Local energies of the spin-(3/2, ½) Heisenberg two-leg ladder

Each cell n ∈ ℤ has spins aₙ and bₙ of lengths 3/2 and ½ (ħ = 1), and

H = Σₙ [aₙ·aₙ₊₁ + bₙ·bₙ₊₁ + 0.5 aₙ·bₙ].

Bound the ground-state energy per cell, e, by Barta's inequality with Jastrow functions.

Bounds are rounded outwards (lower ones down, upper ones and ⟨H⟩ up), but a fraction's decimal after ≈ is rounded to the nearest. Gaps come from the printed bounds.

Turning a₁, b₂, a₃, b₄, … by π about z leaves no positive off-diagonal element. The ground state is then nonnegative, so for any ψ > 0, e is an average of the local energy Hψ/ψ per cell over configurations, and at least its minimum. For spins of length s and z component m, put ψ = φ Π √binomial(2s, s + m). A step from m to m ± 1 then contributes s ∓ m in place of a square root. A pattern lists the sites in the order a₁, b₁, a₂, … and repeats. Single and double arrows are m = ±½ and ±3/2.

For φ = 1 the local energy is 2.875 on ⇑↑, 1.375 on ⇑↓, −1.625 on ↑↑, −2.125 on ↑↓, −6.875 on ⇑↑⇓↑, −7.125 on ⇑↑⇓↓ and −8.625 on ⇑↓⇓↑, and a search of all patterns finds nothing lower than −8.625.

For φ = Πₙ u^((aᶻₙ)²), lowering aᶻₙ and raising aᶻₙ₊₁ multiplies φ by u^(−2aᶻₙ + 2aᶻₙ₊₁ + 2); lowering bᶻₙ and raising bᶻₙ₊₁, by 1; lowering aᶻₙ and raising bᶻₙ, by u^(−2aᶻₙ + 1) (with the values before the move).

pattern | local energy | at u = 4/3
⇑↑ | 2.875 | 2.8750
⇑↓ | 2.125 − 0.75u⁻² | 1.7031
↑↑ | 0.625 − 2.25u² | −3.3750
↑↓ | −0.125 − 2u² | −3.6806
⇑↓⇓↑ | −3.375 − 4.5u⁻⁴ − 0.75u⁻² | −5.2207
↑↑↓↓ | −2.875 − 0.25u² − 0.5u⁴ | −4.8997
↑↓↓↑ | −3.625 − 0.5u⁴ | −5.2052

Each piece of the local energy depends on at most three consecutive spins, so a configuration is a path through overlapping words, and the lowest is a cycle. The table shows a few, including the lowest from a search of them all, the pattern ⇑↓⇓↑, so e ≥ −2673/512 ≈ −5.2207.

For φ = Πₙ u^((aᶻₙ)²) v^(2 aᶻₙbᶻₙ) w^(2 bᶻₙaᶻₙ₊₁), lowering aᶻₙ and raising aᶻₙ₊₁ multiplies φ by u^(−2aᶻₙ + 2aᶻₙ₊₁ + 2) v^(−2bᶻₙ + 2bᶻₙ₊₁) w^(−2bᶻₙ₋₁ + 2bᶻₙ); lowering bᶻₙ and raising bᶻₙ₊₁, by v^(−2aᶻₙ + 2aᶻₙ₊₁) w^(−2aᶻₙ₊₁ + 2aᶻₙ₊₂); lowering aᶻₙ and raising bᶻₙ, by u^(−2aᶻₙ + 1) v^(2aᶻₙ − 1) w^(−2bᶻₙ₋₁ + 2aᶻₙ₊₁).

pattern | local energy | at u = 13/10, v = 8/7, w = 16/13
⇑↑ | 2.875 | 2.8750
⇑↓ | 2.125 − 0.75u⁻²v²w⁴ | 0.7950
↑↑ | 0.625 − 0.25u²v⁻² − 2u² | −3.0785
↑↓ | 0.375 − 0.5w² − 2u² | −3.7624
⇑↑⇓↓ | −2.125 − 4.5u⁻⁴v⁻²w² − 0.5v⁻⁶w⁶ | −4.7323
⇑↓⇓↑ | −2.875 − 4.5u⁻⁴v²w⁻² − 0.75u⁻²v²w⁻⁴ − 0.5v⁶w⁻⁶ | −4.8067
↑↑↓↓ | −0.375 − 2.5v⁻²w² − 0.25u²v⁻² − 0.5u⁴v²w⁻² | −4.82921
↑↑↓↑↑↓ | −13/24 − (5/6)(w² + v²) − (1/12)u²v⁻² − (1/3)(u²v⁻²w² + u²v²w⁻²) − (1/6)(u⁴v⁻² + u⁴w⁻²) | −4.8180

With words of five spins, the search finds no cycle below the pattern ↑↑↓↓, so e ≥ −4.8293.

For φ = Πₙ u^(2 aᶻₙbᶻₙ) v^(2 aᶻₙaᶻₙ₊₁) w^(2 bᶻₙbᶻₙ₊₁), lowering aᶻₙ and raising aᶻₙ₊₁ multiplies φ by u^(−2bᶻₙ + 2bᶻₙ₊₁) v^(−2aᶻₙ₋₁ + 2aᶻₙ − 2aᶻₙ₊₁ + 2aᶻₙ₊₂ − 2); lowering bᶻₙ and raising bᶻₙ₊₁, by u^(−2aᶻₙ + 2aᶻₙ₊₁) w^(−2bᶻₙ₋₁ + 2bᶻₙ₊₂); lowering aᶻₙ and raising bᶻₙ, by u^(2aᶻₙ − 1) v^(−2aᶻₙ₋₁ − 2aᶻₙ₊₁) w^(2bᶻₙ₋₁ + 2bᶻₙ₊₁).

pattern | local energy | at u = 11/12, v = 6/7, w = 7/9
⇑↑ | 2.875 | 2.8750
⇑↓ | 2.125 − 0.75u²v⁻⁶w⁻² | −0.5020
↑↑ | 0.625 − 0.25u⁻²v²w⁻² − 2v⁻² | −2.4586
↑↓ | 0.375 − 0.5v⁻²w⁻² − 2v⁻² | −3.4722
⇑↓⇓↑ | −2.875 − 0.75u²v⁶w² − 4.5u²v¹⁰ − 0.5u⁶w² | −4.01505
⇑↑↑↑⇓↓↓↓ | 0.25 − 0.25u⁻⁴w⁻² − 1.5u⁻²v⁻² − 0.125u⁻² − 0.75v⁻² | −3.9347
↑↑↑↑↓↓↓↓ | 0.125 − u⁻²v⁻² − 0.25(u⁻²w⁻² + u⁻² + u²v⁻²) − v⁻² | −3.9312
↑↑↑↓↓↑↓↓ | −0.25 − 1.125(u⁻²v⁻² + u²v⁻²) − 0.25u⁻²w² − 0.5w² − 0.125u²w² | −3.9050
↑↑↓↑↓↓↑↓ | −0.25 − 0.5(u⁻²v⁻² + u²v⁻²) − 0.125u⁻² − 1.25v⁻² − 0.25w⁻² | −3.8952

With words of seven spins, the search finds no cycle below the pattern ⇑↓⇓↑, so e ≥ −4.0151.

A matrix-product state of bond dimension 32 gives e ≤ −3.549. Each row below optimizes one factor for every product of z components of its type and of even degree. Distances count places in the order above. The factors printed above were simplified, so a row of the same type can do better. A gap is the distance to −3.549 as a fraction of |e| ≈ 3.549.

products | factors | e ≥ | gap | some lowest patterns | ⟨H⟩ in ψ | time
one site | 1 | −5.213 | 47% | ⇑↓⇓↑, ↑↓↓↑ | −2.414 | 0.01 s
pairs, distance ≤ 1 | 3 | −4.812 | 36% | ⇑↑⇓↓, ⇑↓⇓↑, ↑↑↓↓ | −1.763 | 0.03 s
pairs, distance ≤ 2 | 5 | −3.954 | 11% | ⇑↓⇓↑, ⇑↑↑↑⇓↓↓↓, ↑↑↑↑↓↓↓↓ | −3.401 | 0.07 s
pairs, distance ≤ 3 | 7 | −3.925 | 11% | ⇑↑⇓↓, ⇑↓⇓↑, ↑↑↑↑↓↓↓↓ | −3.397 | 0.3 s
degree ≤ 4, distance ≤ 2 | 13 | −3.860 | 8.8% | ⇑↑⇓↓, ⇑↓⇓↑, ↑↓↓↑ | −3.353 | 0.5 s
degree ≤ 4, distance ≤ 3 | 25 | −3.842 | 8.3% | ⇑↑⇓↓, ⇑↓⇓↑, ↑↑↓↓ | −3.374 | 2 s

So local energies and that state give −3.842 ≤ e ≤ −3.549. The lower bound comes from the optimized factors of the row “degree ≤ 4, distance ≤ 3”, by a separate certificate that is not printed. For comparison, locally translation-invariant density matrices on eight spins give e ≥ −3.722 (2 s), a gap of 0.173, which is 1.7 times narrower than the 0.293 of local energies. Altogether, with those density matrices, −3.722 ≤ e ≤ −3.549.